Order of two Bloch levels at k = (0, 1/2, 0) in a monoclinic lattice with space group P2/m

A particle in the infinite continuum has H = −∇² + V, with

V = 0.6 C₁ + 0.4 C₂ − 0.6 C₃
C₁ = cos y
C₂ = cos(x − z)
C₃ = cos y cos z

The coordinates are the phases bᵢ·r of the cell's reciprocal basis, so ∇² = ∂x² + 0.5∂x∂z + 0.75∂y² + 2∂z², with energies in units of ħ²b₁²/2m. Reciprocal vectors G = (h, j, l) have integer entries, and |G|² = h² + 0.5hl + 0.75j² + 2l².

At Bloch vector k = (0, 1/2, 0), sector A is odd under (x, y, z) → (x, −y, z) and (−x, −y, −z). Sector B is even under (−x, y, −z) and (x, −y, z). Bound their lowest levels, E_A and E_B, and Δ = E_B − E_A.

Bounds and percentage ranges are rounded outwards (lower limits down, upper ones up). Percentages, and bounds on Δ for this V, come from the printed numbers.

Term by term, V ≥ v = −(0.6×1 + 0.4×1 + 0.6×1) = −1.6.

Sector A has symmetrized waves of kinetic energy 0.1875, 1.1875, 1.6875, …, of which eight are needed.

function | kinetic energy t | mean square
f₁ = sin(y/2) | 0.1875 | 1/2
f₂ = sin(3y/2) | 1.6875 | 1/2
f₃ = sin(y/2) cos z | 2.1875 | 1/4
f₄ = cos(x − z) sin(y/2) | 2.6875 | 1/4
f₅ = sin(3y/2) cos z | 3.6875 | 1/4
f₆ = cos(x − z) sin(3y/2) | 4.1875 | 1/4
f₇ = sin(5y/2) | 4.6875 | 1/2
f₈ = sin(5y/2) cos z | 6.6875 | 1/4

C₁f₁ = −(1/2) f₁ + (1/2) f₂
C₂f₁ = f₄
C₃f₁ = −(1/2) f₃ + (1/2) f₅
Vf₁ = −0.3 f₁ + 0.3 f₂ + 0.3 f₃ + 0.4 f₄ − 0.3 f₅
C₁f₂ = (1/2) f₁ + (1/2) f₇
C₂f₂ = f₆
C₃f₂ = (1/2) f₃ + (1/2) f₈
Vf₂ = 0.3 f₁ − 0.3 f₃ + 0.4 f₆ + 0.3 f₇ − 0.3 f₈

So f₁ has energy θ = 0.1875 − 0.3 = −0.1125, and squared couplings (after normalization) w₂ = 0.3² = 0.09, w₃ = 0.3²/2 = 0.045, w₄ = 0.4²/2 = 0.08 and w₅ = 0.3²/2 = 0.045. Orthogonal to f₁ and f₂, H ≥ t + v ≥ 1.1875 − 1.6 = −0.4125. So E = −0.413 is a lower bound if the Schur complement of H − E on f₁ and f₂ is nonnegative. Each other function lowers that by at most the product of its couplings over t + v − E, which leaves 1/2 × [[a, b], [b, c]], with
a = 0.3005 − 0.045/1.0005 − 0.08/1.5005 − 0.045/2.5005 ≥ 0.1842
c = 2.1005 − 0.045/1.0005 − 0.08/3.0005 − 0.09/3.5005 − 0.045/5.5005 ≥ 1.9949
|b| = |0.3 + 0.045/1.0005| ≤ 0.345
As a > 0 and ac ≥ b², E_A ≥ −0.413. From above, f₁ + u f₂ has energy (−0.1125 + 0.6 u + 1.6875 u²)/(1 + u²), and u = −0.16 gives E_A ≤ −0.161.

Sector B starts at t = 0.1875, 1.1875, 1.6875, …, of which eight are needed.

function | t | mean square
g₁ = cos(y/2) | 0.1875 | 1/2
g₂ = cos(3y/2) | 1.6875 | 1/2
g₃ = cos(y/2) cos z | 2.1875 | 1/4
g₄ = cos(x − z) cos(y/2) | 2.6875 | 1/4
g₅ = cos(3y/2) cos z | 3.6875 | 1/4
g₆ = cos(x − z) cos(3y/2) | 4.1875 | 1/4
g₇ = cos(5y/2) | 4.6875 | 1/2
g₈ = cos(5y/2) cos z | 6.6875 | 1/4

C₁g₁ = (1/2) g₁ + (1/2) g₂
C₂g₁ = g₄
C₃g₁ = (1/2) g₃ + (1/2) g₅
Vg₁ = 0.3 g₁ + 0.3 g₂ − 0.3 g₃ + 0.4 g₄ − 0.3 g₅
C₁g₂ = (1/2) g₁ + (1/2) g₇
C₂g₂ = g₆
C₃g₂ = (1/2) g₃ + (1/2) g₈
Vg₂ = 0.3 g₁ − 0.3 g₃ + 0.4 g₆ + 0.3 g₇ − 0.3 g₈

Here θ = 0.1875 + 0.3 = 0.4875, and w₂ = 0.3² = 0.09, w₃ = 0.3²/2 = 0.045, w₄ = 0.4²/2 = 0.08 and w₅ = 0.3²/2 = 0.045. Keeping g₁ and g₂, with E = −0.413 below 1.1875 − 1.6:
a = 0.9005 − 0.045/1.0005 − 0.08/1.5005 − 0.045/2.5005 ≥ 0.7842
c = 2.1005 − 0.045/1.0005 − 0.08/3.0005 − 0.09/3.5005 − 0.045/5.5005 ≥ 1.9949
|b| = |0.3 − 0.045/1.0005| ≤ 0.2551
As a > 0 and ac ≥ b², E_B ≥ −0.413. From above, g₁ + u g₂ has energy (0.4875 + 0.6 u + 1.6875 u²)/(1 + u²), and u = −0.24 gives E_B ≤ 0.417.

So far −0.252 ≤ Δ ≤ 0.83, which leaves the order open. Now let P project on a sector's n functions of least kinetic energy, listed above or not. Ritz's upper bound ignores the rest. Schur's lower bound keeps the couplings to them, but lowers V to −1.6 among them. Aronszajn's lowers W = V + 1.6 ≥ 0 to WP(PWP)⁻¹PW, and also bounds the second level, which Temple's inequality needs.

sector | n | Ritz (upper) | Schur | Aronszajn | Temple | (upper − best lower)/splitting | time
A | 1 | −0.11 | −0.42 | −0.42 | no bound | 52% | 4 ms
A | 3 | −0.16 | −0.32 | −0.29 | −0.43 | 22% | 5 ms
A | 8 | −0.2363 | −0.2415 | −0.2410 | −0.2553 | 0.78% | 5 ms
A | 19 | −0.23930 | −0.23997 | −0.23995 | −0.24422 | 0.11% | 6 ms
A | 44 | −0.23987733 | −0.23987820 | −0.23987819 | −0.23989205 | 0.00014% | 8 ms
B | 1 | 0.49 | −0.42 | −0.42 | no bound | 152% | 4 ms
B | 3 | 0.42 | 0.20 | 0.23 | −0.38 | 32% | 5 ms
B | 8 | 0.3643 | 0.3571 | 0.3577 | 0.3436 | 1.1% | 5 ms
B | 19 | 0.36019 | 0.35981 | 0.35982 | 0.35746 | 0.062% | 6 ms
B | 44 | 0.35990048 | 0.35989991 | 0.35989991 | 0.35989118 | 9.5×10⁻⁵% | 9 ms

Hence 0.59977724 ≤ Δ ≤ 0.59977867, and A is lower. Among all the levels at this k (uncertified), E_A is band 1 and E_B is band 2.

First-order perturbation theory gives Δ = 0.6. Second order gives −0.1125 − 0.09/1.5 − 0.045/2 − 0.08/2.5 − 0.045/3.5 ≈ −0.239857 for A, which is provably too high, by 0.0033% to 0.0036% of |Δ|. For B it gives 0.4875 − 0.09/1.5 − 0.045/2 − 0.08/2.5 − 0.045/3.5 ≈ 0.360143, which is provably too high, by 0.040% to 0.041% of |Δ|.

By Hellmann–Feynman, ⟨C⟩ is a level's slope in that term's amplitude. The means in the converged states are uncertified, and the last column is proved.

term | mean in f₁ | in state A | in g₁ | in state B | Δ without the term
C₁ | −1/2 | −0.66 | 1/2 | 0.26 | [−0.000001, 0.000001]
C₂ | 0 | −0.16 | 0 | −0.16 | [0.598, 0.599]
C₃ | 0 | 0.15 | 0 | 0.08 | [0.577, 0.578]